A particle in a polyiamond of 41 triangles

·· ·· ·· ·· ·· ▲A ▼B ▲C ·· ··
·· ·· ·· ·· ▲D ▼E ▲F ▼G ·· ··
·· ▲H ▼I ▲J ▼K ▲L ▼M ▲N ▼O ··
▲P ▼Q ▲R ▼S ▲T ▼U ▲V ▼W ▲X ▼Y
▼Z ▲a ▼b ▲c ▼d ▲e ▼f ▲g ▼h ··
·· ·· ▲i ▼j ▲k ▼l ▲m ▼n ▲o ··

These equilateral triangles of side 1 are joined along their common edges. Bound the lowest eigenvalue λ₁ of the continuum −∇² with hard walls. Is the uncorrected Crouzeix–Raviart level a lower bound?

Bounds are rounded outwards (lower ones down, upper ones up), and the tabulated levels μ are rounded down. Gaps and percentages come from the printed numbers.

The area is 41√3/4, so Faber–Krahn gives λ₁ ≥ 1.023. Along the three lattice directions, chord lengths ℓ are at most (6, 5, 5) in U; (6, 5, 4) in L, T, c and d; (5, 5, 4) in K, R, S, V, b and f. Each chord costs at least π²/ℓ², |∇ψ|² is 2/3 of the three squared derivatives' sum, and no triangle, listed or not, has a smaller Σ1/ℓ² than the first, so λ₁ ≥ (2π²/3)(1/36 + 1/25 + 1/25) ≥ 0.7091.

Crouzeix–Raviart functions are linear on each triangle and match only at edge midpoints. Their lowest level μ obeys μu = 16u − 4s, where s sums u over the other edges of an edge's two triangles. By Collatz–Wielandt, the largest s/u for any positive u on the 51 inner edges bounds μ from below:

edge | u | s | s/u ≤
AB | 6 | 17 + 4 = 21 | 3.500
AE | 17 | 6 + 24 + 31 = 61 | 3.589
BC | 4 | 6 + 8 = 14 | 3.500
CG | 8 | 4 + 24 = 28 | 3.500
DE | 24 | 17 + 41 + 31 = 89 | 3.709
DK | 41 | 24 + 59 + 70 = 153 | 3.732
EF | 31 | 17 + 24 + 24 + 49 = 114 | 3.678
FG | 24 | 8 + 31 + 49 = 88 | 3.667
FM | 49 | 31 + 24 + 71 + 56 = 182 | 3.715
HI | 17 | 23 + 39 = 62 | 3.648
HQ | 23 | 17 + 21 + 46 = 84 | 3.653
IJ | 39 | 17 + 59 + 69 = 145 | 3.718
JK | 59 | 41 + 39 + 69 + 70 = 219 | 3.712
JS | 69 | 39 + 59 + 70 + 88 = 256 | 3.711
KL | 70 | 41 + 59 + 71 + 89 = 260 | 3.715
LM | 71 | 49 + 70 + 89 + 56 = 264 | 3.719
LU | 89 | 70 + 71 + 97 + 93 = 331 | 3.720
MN | 56 | 49 + 71 + 31 + 58 = 209 | 3.733
NO | 31 | 56 + 58 = 114 | 3.678
NW | 58 | 56 + 31 + 77 + 50 = 214 | 3.690
PQ | 21 | 23 + 9 + 46 = 78 | 3.715
PZ | 9 | 21 + 12 = 33 | 3.667
QR | 46 | 23 + 21 + 70 + 56 = 170 | 3.696
RS | 70 | 69 + 46 + 56 + 88 = 259 | 3.700
Rb | 56 | 46 + 70 + 34 + 58 = 208 | 3.715
ST | 88 | 69 + 70 + 97 + 92 = 328 | 3.728
TU | 97 | 89 + 88 + 92 + 93 = 362 | 3.732
Td | 92 | 88 + 97 + 76 + 82 = 343 | 3.729
UV | 93 | 89 + 97 + 77 + 84 = 347 | 3.732
VW | 77 | 58 + 93 + 84 + 50 = 285 | 3.702
Vf | 84 | 93 + 77 + 78 + 63 = 311 | 3.703
WX | 50 | 58 + 77 + 22 + 29 = 186 | 3.720
XY | 22 | 50 + 29 = 79 | 3.591
Xh | 29 | 50 + 22 + 35 = 107 | 3.690
Za | 12 | 9 + 34 = 43 | 3.584
ab | 34 | 56 + 12 + 58 = 126 | 3.706
bc | 58 | 56 + 34 + 76 + 50 = 216 | 3.725
cd | 76 | 92 + 58 + 50 + 82 = 282 | 3.711
cj | 50 | 58 + 76 + 21 + 28 = 183 | 3.660
de | 82 | 92 + 76 + 78 + 60 = 306 | 3.732
ef | 78 | 84 + 82 + 60 + 63 = 289 | 3.706
el | 60 | 82 + 78 + 32 + 31 = 223 | 3.717
fg | 63 | 84 + 78 + 35 + 37 = 234 | 3.715
gh | 35 | 29 + 63 + 37 = 129 | 3.686
gn | 37 | 63 + 35 + 23 + 17 = 138 | 3.730
ij | 21 | 50 + 28 = 78 | 3.715
jk | 28 | 50 + 21 + 32 = 103 | 3.679
kl | 32 | 60 + 28 + 31 = 119 | 3.719
lm | 31 | 60 + 32 + 23 = 115 | 3.710
mn | 23 | 37 + 31 + 17 = 85 | 3.696
no | 17 | 37 + 23 = 60 | 3.530

So μ ≥ 16 − 4×209/56 = 15/14, from MN. Liu's bound 1/λ₁ ≤ 1/μ + (0.1893h)² allows for what such functions miss on triangles of side h. With h = 1 it gives λ₁ ≥ 1.031. From above, take a continuous piecewise linear ψ with these values on the lattice with h = 1/2, where dots lie on the wall:

                         ·   ·   ·
                       ·   1   1   ·
                     ·   2   2   1   ·
                   ·   4   5   3   ·
         ·   ·   ·   6   8   6   ·   ·   ·
       ·   4   7  10  13  12   8   3   ·
     ·   5   9  13  16  17  14   8   ·   ·   ·
   ·   4   9  13  17  19  18  13   7   2   ·
 ·   2   6  11  15  18  19  16  11   5   ·
   ·   2   5  10  14  16  15  12   6   ·
     ·   ·   ·   8  11  12  10   6   ·
           ·   2   5   6   6   4   2   ·
         ·   ·   ·   ·   ·   ·   ·   ·   ·

With Σψ² = 6335 and Σψψ′ = 17404 over neighbouring pairs, λ₁ ≤ 32(19005 − 17404)/(19005 + 17404) ≤ 1.408. On finer meshes, the same two methods give:

h | edges | μ | lower | upper | gap/upper | time
1/2 | 225 | 1.244 | 1.230 | 1.397 | 12% | 10 ms
1/4 | 942 | 1.2835 | 1.2798 | 1.3405 | 4.5% | 20 ms
1/8 | 3852 | 1.29895 | 1.2980 | 1.3213 | 1.8% | 60 ms
1/16 | 15576 | 1.30516 | 1.30492 | 1.31421 | 0.71% | 0.8 s (also bounding λ₂ to λ₅)

Given λ₂ ≥ 3.07 from the last mesh, Lehmann–Goerisch with 2957 quartic functions narrows this to 1.309525 ≤ λ₁ ≤ 1.309562.

At h = 1, μ ≈ 1.147. With λ₁ ≈ 1.30954, and from h = 1 to 1/16, μ/λ₁ − 1 is −12%, −5.0%, −2.0%, −0.81% and −0.33%. So μ isn't seen to exceed λ₁ on these meshes, though only Liu's term guarantees a bound. That term accounts for 18% of the slack at h = 1/2 and 5.2% at 1/16.